A sum of squares for free fermions on a graph of six sites and nine bonds

The c are fermion operators, and n = c†c. There are N particles. Enclose the lowest eigenvalue E₀ of
  (a) H = 2n₁ + 2n₂ − (3c†₁c₂ + c†₁c₃ + c†₂c₄ − c†₃c₄ − c†₃c₅ − c†₃c₆ − c†₄c₅ − c†₄c₆ + c†₅c₆ + h.c.); N = 2
  (b) H = 2n₅ + 2n₆ − (c†₁c₂ − c†₁c₃ − c†₂c₄ + c†₃c₄ − c†₃c₅ + c†₃c₆ − c†₄c₅ + c†₄c₆ − c†₅c₆ + h.c.); N = 4

Bounds are rounded outwards (lower ones down, upper ones up). Unless stated otherwise, percentages come from the rounded numbers as printed.

(a) The aim is to write the energy as a constant plus squares A†A, whose means cannot be negative. H is unchanged by complex conjugation and the site permutations (5 6) and (1 2)(3 4). Average the ground state over the group that these generate, and write ≃ between operators that then have equal means. Then H ≃ 4n₁ − 6c†₁c₂ − 4c†₁c₃ + 2c†₃c₄ + 8c†₃c₅ − 2c†₅c₆. Take
  A₁ = 10c₁ − 7c₂ − 7c₃ − 4c₄ + 2c₅ − 8c₆
    A₁†A₁ = 100n₁ + 49n₂ + 49n₃ + 16n₄ + 4n₅ + 64n₆ − (70c†₁c₂ + 70c†₁c₃ + 40c†₁c₄ − 20c†₁c₅ + 80c†₁c₆ − 49c†₂c₃ − 28c†₂c₄ + 14c†₂c₅ − 56c†₂c₆ − 28c†₃c₄ + 14c†₃c₅ − 56c†₃c₆ + 8c†₄c₅ − 32c†₄c₆ + 16c†₅c₆ + h.c.) ≃ 149n₁ + 65n₃ + 68n₅ − 140c†₁c₂ − 84c†₁c₃ + 18c†₁c₄ − 36c†₁c₅ + 56c†₃c₄ + 132c†₃c₅ − 32c†₅c₆
  A₂ = 2c†₁ + c†₂ + c†₃ + 4c†₄ − 2c†₅ − 4c†₆
    A₂†A₂ = 42 − 4n₁ − n₂ − n₃ − 16n₄ − 4n₅ − 16n₆ − (2c†₁c₂ + 2c†₁c₃ + 8c†₁c₄ − 4c†₁c₅ − 8c†₁c₆ + c†₂c₃ + 4c†₂c₄ − 2c†₂c₅ − 4c†₂c₆ + 4c†₃c₄ − 2c†₃c₅ − 4c†₃c₆ − 8c†₄c₅ − 16c†₄c₆ + 8c†₅c₆ + h.c.) ≃ 42 − 5n₁ − 17n₃ − 20n₅ − 4c†₁c₂ − 12c†₁c₃ − 18c†₁c₄ + 36c†₁c₅ − 8c†₃c₄ + 60c†₃c₅ − 16c†₅c₆
  (Σn − 2) ≃ −2 + 2n₁ + 2n₃ + 2n₅, whose mean is 0
Let W = A₁†A₁ + A₂†A₂ − 24(Σn − 2), and compare it with the energy term by term:
operator | coefficient in W | in 24H
c†₁c₂ | −140 − 4 = −144 | −144
c†₁c₃ | −84 − 12 = −96 | −96
c†₃c₄ | 56 − 8 = 48 | 48
c†₃c₅ | 132 + 60 = 192 | 192
c†₅c₆ | −32 − 16 = −48 | −48
n₁ | 149 − 5 − 24·2 = 96 | 96
c†₁c₄ | 18 − 18 = 0 | 0
c†₁c₅ | −36 + 36 = 0 | 0
n₃ | 65 − 17 − 24·2 = 0 | 0
n₅ | 68 − 20 − 24·2 = 0 | 0
1 | 42 − 24·(−2) = 90 | 0
So 24H ≃ W − 90. As ⟨W⟩ ≥ 0, E₀ ≥ −15/4 = −3.75.

For an upper bound, fill the orthogonal orbitals (0, 1, −1, 4, −2, −2) and (1, 0, 4, −1, −2, −2). Then γᵢⱼ = ⟨c†ᵢcⱼ⟩ is the sum of vᵢvⱼ/|v|² over the orbitals v, so γ₁₁ = γ₂₂ = 1/26, γ₃₃ = γ₄₄ = 17/26, γ₅₅ = γ₆₆ = γ₅₆ = 4/13, γ₁₂ = 0, γ₁₃ = γ₂₄ = 2/13, γ₃₄ = −4/13, γ₃₅ = γ₃₆ = γ₄₅ = γ₄₆ = −3/13. This gives −4·(2/13) + 2·(−4/13) + 8·(−3/13) − 2·(4/13) = −48/13 from the hopping and 4·(1/26) = 2/13 from the site terms. So ⟨H⟩ = −46/13 ≤ −3.5384.

Hence −3.75 ≤ E₀ ≤ −3.5384, a gap of 5.7% of the energy that the trial state gains by hopping (3.692). Numerically (uncertified) E₀ ≈ −3.6118, so the lower bound has 65% of the slack. Of the unrounded lower bound's slack in the ground state, in shares rounded to add up, the squares in turn hold 3%, 97%.

(b) H is unchanged by complex conjugation and the site permutation (1 2)(3 4). Average the ground state over the group that these generate, and write ≃ between operators that then have equal means. Then H ≃ 2n₅ + 2n₆ − 2c†₁c₂ + 4c†₁c₃ − 2c†₃c₄ + 4c†₃c₅ − 4c†₃c₆ + 2c†₅c₆. Take
  A₁ = c₅ + c₆
    A₁†A₁ = n₅ + n₆ + (c†₅c₆ + h.c.) ≃ n₅ + n₆ + 2c†₅c₆
  A₂ = 2c†₃ + c†₄ − c†₅ + c†₆
    A₂†A₂ = 7 − 4n₃ − n₄ − n₅ − n₆ − (2c†₃c₄ − 2c†₃c₅ + 2c†₃c₆ − c†₄c₅ + c†₄c₆ − c†₅c₆ + h.c.) ≃ 7 − 5n₃ − n₅ − n₆ − 4c†₃c₄ + 6c†₃c₅ − 6c†₃c₆ + 2c†₅c₆
  A₃ = 2c†₁ + 8c†₂ + c†₃ − 4c†₄
    A₃†A₃ = 85 − 4n₁ − 64n₂ − n₃ − 16n₄ − (16c†₁c₂ + 2c†₁c₃ − 8c†₁c₄ + 8c†₂c₃ − 32c†₂c₄ − 4c†₃c₄ + h.c.) ≃ 85 − 68n₁ − 17n₃ − 32c†₁c₂ + 60c†₁c₃ + 8c†₃c₄
  (Σn − 4) ≃ −4 + 2n₁ + 2n₃ + n₅ + n₆, whose mean is 0
Let W = 5A₁†A₁ + 10A₂†A₂ + A₃†A₃ + 35(Σn − 4):
operator | in W | in 15H
c†₁c₂ | −32 | −30
c†₁c₃ | 60 | 60
c†₃c₄ | 10·(−4) + 8 = −32 | −30
c†₃c₅ | 10·6 = 60 | 60
c†₃c₆ | 10·(−6) = −60 | −60
c†₅c₆ | 5·2 + 10·2 = 30 | 30
n₅ | 5 + 10·(−1) + 35 = 30 | 30
n₆ | 5 + 10·(−1) + 35 = 30 | 30
n₃ | 10·(−5) − 17 + 35·2 = 3 | 0
n₁ | −68 + 35·2 = 2 | 0
1 | 10·7 + 85 + 35·(−4) = 15 | 0
So 15H ≃ W − 15 − 2n₁ − 3n₃ + 2c†₁c₂ + 2c†₃c₄. As ⟨W⟩ ≥ 0 and products of n's have means in [0, 1] and the other terms in [−½, ½], E₀ ≥ (−15 − 2 − 3 − 1 − 1)/15 = −22/15 ≥ −1.4667.

For an upper bound, take the state (unnormalized; a ket lists its sites' occupations, and its own creation operators stand in the order of those sites):
  6|111100⟩ − 2|111010⟩ + 2|111001⟩ + 2|110110⟩ − 2|110101⟩ − |101110⟩ + |101101⟩ + |011110⟩ − |011101⟩ on sites 1, 2, 3, 4, 5 and 6, with ⟨c†₁c₂⟩ = −1/28, ⟨c†₁c₃⟩ = ⟨c†₂c₄⟩ = −1/14, ⟨c†₃c₄⟩ = −1/7, ⟨c†₃c₅⟩ = ⟨c†₄c₅⟩ = −3/14, ⟨c†₃c₆⟩ = ⟨c†₄c₆⟩ = 3/14, ⟨c†₅c₆⟩ = −5/28, ⟨n₅⟩ = ⟨n₆⟩ = 5/28
This gives −2·(−1/28) + 4·(−1/14) − 2·(−1/7) + 4·(−3/14) − 4·(3/14) + 2·(−5/28) = −2 from the hopping and 4·(5/28) = 5/7 from the site terms. So ⟨H⟩ = −9/7 ≤ −1.2857.

Hence −1.4667 ≤ E₀ ≤ −1.2857, a gap of 9.1% of the energy that the trial state gains by hopping (2). Numerically E₀ ≈ −1.3234, so the lower bound has 79% of the slack. The squares hold 0%, under 1%, under 1%, and the leftover terms over 99%.